Magnetization curves of an Ising model on the ABC-stacked triangular lattice, with J₁, J₂ and J₃

The infinite ABC-stacked triangular lattice consists of the integer points (x, y, z) with x − y ≡ z mod 3, with metric R² = x² + xy + y² + 4z². Each site has a spin σ = ±1, and H = Σ J σᵢσⱼ, counting each pair once, with couplings labelled by symmetry class.

class | R² | example | pairs per site
1 | 3 | (0,0,0) to (1,1,0) | 3
2 | 5 | (0,0,0) to (1,0,1) | 3
3 | 8 | (0,0,0) to (0,2,1) | 3

Bound the least energy per site E₀ at each magnetization M from 0 to 1, for (J₁, J₂, J₃) = (5, −1, −1), (12, 3, 2), (6, 3, 1), (3, 3, 2) and (5, −2, 1).

With spatial averages M = ⟨σ⟩ and C = ⟨σᵢσⱼ⟩, the energy per site is E = 3J₁C₁ + 3J₂C₂ + 3J₃C₃. An inequality that holds in every state of a small cluster can be averaged over all the cluster's symmetry images. That makes it a linear constraint on these moments in any configuration, periodic or not. Below, a, b, c, … are the values on a cluster's sites, in order, and brackets give the classes of their pairs. Coexisting domains of two structures attain the chord between their points (M, E). Kanamori's method proves a chord to be E₀ by writing E minus the chord as a sum of nonnegative terms.

For (5, −1, −1), E = 15C₁ − 3C₂ − 3C₃. A search of periodic cells suggests these structures, with moments (M, C₁, C₂, C₃):
I: σ = −1 only where y ≡ 0 mod 2 (2-site cell); (0, −1/3, −1/3, 1); E = −7
II: σ = −1 only where y ≡ 0 mod 3 (3-site cell); (1/3, −1/3, 1/9, 1/9); E = −17/3
III: σ = −1 only at (0,0,0), with periods (2,0,−1), (2,−2,1), (0,2,1) (4-site cell); (1/2, 0, 0, 1); E = −3
IV: σ = +1 everywhere; (1, 1, 1, 1); E = 9

On the equilateral triangle a (2,−1,0), b (0,0,0), c (1,1,0) [all pairs in class 1], ⟨(a+b+c)²⟩ = 3 + 6C₁ ≥ 1, as the sum is odd, so L₁ = 1 + 3C₁ ≥ 0.
On the tetrahedron a (2,−1,0), b (0,0,0), c (1,1,0), d (1,0,1) [ab, ac, bc in class 1; ad, bd, cd in 2], ⟨(a+b+c+d−1)²⟩ = 5 − 8M + 6C₁ + 6C₂ ≥ 1, so L₂ = 2 − 4M + 3C₁ + 3C₂ ≥ 0.
On a (0,0,0), b (1,1,0), c (−1,2,0), d (1,0,1), e (0,2,1) [ab, ac, bc, de in 1; ad, bd, be, ce in 2; ae, cd in 3], ⟨(a+b+c−d−e)²⟩ = 5 + 8C₁ − 8C₂ − 4C₃ ≥ 1, so L₃ = 1 + 2C₁ − 2C₂ − C₃ ≥ 0.
Chord I–II is exact, as E − (4M − 7) = 2L₁ + L₂ + 3L₃ ≥ 0.
On (0,0,0), (1,1,0) [in class 1], L₄ = ⟨(1−a)(1−b)⟩ = 1 − 2M + C₁ ≥ 0.
Chord II–III is exact, as E − (16M − 11) = L₂ + 3L₃ + 6L₄ ≥ 0.
Chord III–IV is exact, as E − (24M − 15) = (3/2)L₃ + 12L₄ + (3/2)(1 − C₃) ≥ 0.

So in a field, with energy E − hM, M = 0 for 0 < h < 4, M = 1/3 for 4 < h < 16, M = 1/2 for 16 < h < 24 and M = 1 for h > 24. A linear program at fixed M also bounds E₀, starting from the range that the one-site moment leaves each term alone (Fréchet's inequalities). The table gives its bound at the M of I, II and III as larger clusters are admitted, and the worst gap there, relative to the 7 by which I beats a random arrangement with the same M, which has E = 0.

M | 0 | 1/3 | 1/2 | gap
each term alone (Fréchet) | −21 | −11 | −6 | 200%
plus L on ≤ 3 sites | −11 | −11 | −6 | 76%
plus L on ≤ 4 sites | −11 | −11 | −6 | 76%
plus L on ≤ 5 sites | −7 | −17/3 | −3 | 0

For (12, 3, 2), E = 36C₁ + 9C₂ + 6C₃. The candidates are:
V: σ = −1 only where x + z ≡ 0 mod 2 (2-site cell); (0, −1/3, 1/3, −1); E = −15
II: M = 1/3, E = −31/3
VI: σ = −1 only at (0,0,0), with periods (1,0,1), (3,−2,−1), (1,2,−1) (4-site cell); (1/2, 0, 1/3, 0); E = 3
VII: σ = −1 only where 2x + z ≡ 0 mod 6 (6-site cell); (2/3, 1/3, 1/3, 1/3); E = 17
IV: M = 1, E = 51

On the sites of L₂, ⟨(a+b+c−d−1)²⟩ = 5 − 4M + 6C₁ − 6C₂ ≥ 1, so L₅ = 2 − 2M + 3C₁ − 3C₂ ≥ 0.
On the octahedron a (0,0,0), b (1,1,0), c (−1,2,0), d (1,0,1), e (−1,1,1), f (0,2,1) [ab, ac, bc, de, df, ef in 1; ad, ae, bd, bf, ce, cf in 2; af, be, cd in 3], ⟨(a+b+c+d+e+f−1)²⟩ = 7 − 12M + 12C₁ + 12C₂ + 6C₃ ≥ 1, so L₆ = 1 − 2M + 2C₁ + 2C₂ + C₃ ≥ 0.
Chord V–II is exact, as E − (14M − 15) = 7L₁ + L₅ + 6L₆ ≥ 0.
On the sites of L₆, ⟨(a+b+c+d+e+f−3)²⟩ = 15 − 36M + 12C₁ + 12C₂ + 6C₃ ≥ 1, so L₇ = 7 − 18M + 6C₁ + 6C₂ + 3C₃ ≥ 0.
Chord II–VI is exact, as E − (80M − 37) = 21L₄ + L₅ + 2L₇ ≥ 0.
On (0,0,0), (0,2,1) [in class 3], L₈ = ⟨(1−a)(1−b)⟩ = 1 − 2M + C₃ ≥ 0.
Chord VI–VII is exact, as E − (84M − 39) = 27L₄ + (3/2)L₇ + (3/2)L₈ ≥ 0.
On (0,0,0), (1,0,1) [in class 2], L₉ = ⟨(1−a)(1−b)⟩ = 1 − 2M + C₂ ≥ 0.
Chord VII–IV is exact, as E − (102M − 51) = 36L₄ + 6L₈ + 9L₉ ≥ 0.
So M = 0 for 0 < h < 14, M = 1/3 for 14 < h < 80, M = 1/2 for 80 < h < 84, M = 2/3 for 84 < h < 102 and M = 1 for h > 102. At M = 1/3 the linear program's bound, with Fréchet's inequalities always kept, drops from −31/3 to −11 without L₅. No other single L matters there.

For (6, 3, 1), E = 18C₁ + 9C₂ + 3C₃. The candidates are:
VIII: σ = −1 only where y + 2z ≡ 0, 1 mod 4 (4-site cell); (0, −1/3, −1/3, 1/3); E = −8
II: M = 1/3, E = −14/3
IX: σ = −1 only where y + 2z ≡ 0 mod 4 (4-site cell); (1/2, 0, 0, 2/3); E = 2
VII: M = 2/3, E = 10
IV: M = 1, E = 30

Chord VIII–II is exact, as E − (10M − 8) = 3L₁ + L₂ + 3L₆ ≥ 0.
Chord II–IX is exact, as E − (40M − 18) = L₂ + 9L₄ + L₇ ≥ 0.
Chord IX–VII is exact, as E − (48M − 22) = 12L₄ + L₇ + 3L₉ ≥ 0.
Chord VII–IV is exact, as E − (60M − 30) = 18L₄ + 3L₈ + 9L₉ ≥ 0.
So M = 0 for 0 < h < 10, M = 1/3 for 10 < h < 40, M = 1/2 for 40 < h < 48, M = 2/3 for 48 < h < 60 and M = 1 for h > 60. At M = 0 the linear program's bound drops from −8 to −19/2 without L₁, −9 without L₂ and −12 without L₆. No other single L matters there.

For (3, 3, 2), E = 9C₁ + 9C₂ + 6C₃. The candidates are:
V: M = 0, E = −6
X: σ = −1 only where 2x − y + z ≡ 0, 2 mod 6 (6-site cell); (1/3, −1/9, 1/9, −1/3); E = −2
VII: M = 2/3, E = 8
IV: M = 1, E = 24

Chord V–X is exact, as E − (12M − 6) = (9/2)L₆ + (3/2)L₈ ≥ 0.
Chord X–VII is exact, as E − (30M − 12) = (3/2)L₇ + (3/2)L₈ ≥ 0.
Chord VII–IV is exact, as E − (48M − 24) = 9L₄ + 6L₈ + 9L₉ ≥ 0.
So M = 0 for 0 < h < 12, M = 1/3 for 12 < h < 30, M = 2/3 for 30 < h < 48 and M = 1 for h > 48. At M = 0 the linear program's bound drops from −6 to −12 without L₆. No other single L matters there.

For (5, −2, 1), E = 15C₁ − 6C₂ + 3C₃. The candidates are:
V: M = 0, E = −10
II: M = 1/3, E = −16/3
VI: M = 1/2, E = −2
IV: M = 1, E = 12

On a (2,−1,0), b (0,0,0), c (3,0,0), d (1,1,0), e (−1,2,0), f (2,2,0), g (0,3,0), k (1,0,1), l (2,1,1), m (0,2,1), add these lines, whose means follow the arrows:
  −2(a + b + c + d + e + f + g + k + l + m) → −20M
  ab + ac + ad + bd + be + cd + cf + de + df + dg + eg + fg + kl + km + lm → 15C₁
  al + bm + ck + ek + fm + gl → 6C₃
Over 2¹⁰ states the least sum is −11, so L₁₀ = 11 − 20M + 15C₁ + 6C₃ ≥ 0.
Chord V–II is exact, as E − (14M − 10) = (8/3)L₅ + L₆ + (1/3)L₁₀ ≥ 0.
On a (2,−1,0), b (0,0,0), c (1,1,0), d (−1,2,0), e (0,3,0), f (1,0,1), g (−1,1,1), k (2,1,1), l (0,2,1), add:
  −(a + e + k) − 2(c + f + l) − 3(b + d + g) → −18M
  ab + ac + bc + bd + cd + ce + de + fg + fk + fl + gl + kl → 12C₁
  bg + dg − (af + cf + ck + cl + el) → −3C₂
  bl + cg + df → 3C₃
Over 2⁹ states the least sum is −10, so L₁₁ = 10 − 18M + 12C₁ − 3C₂ + 3C₃ ≥ 0.
Chord II–VI is exact, as E − (20M − 12) = L₅ + L₁₁ ≥ 0.
Chord VI–IV is exact, as E − (28M − 16) = 9L₄ + 2L₅ + 3L₈ ≥ 0.
So M = 0 for 0 < h < 14, M = 1/3 for 14 < h < 20, M = 1/2 for 20 < h < 28 and M = 1 for h > 28. At M = 0 the linear program's bound drops from −10 to −12 without L₅. No other single L matters there.

The searches whose results were kept took 0.3 s, with candidate clusters and inequalities already listed.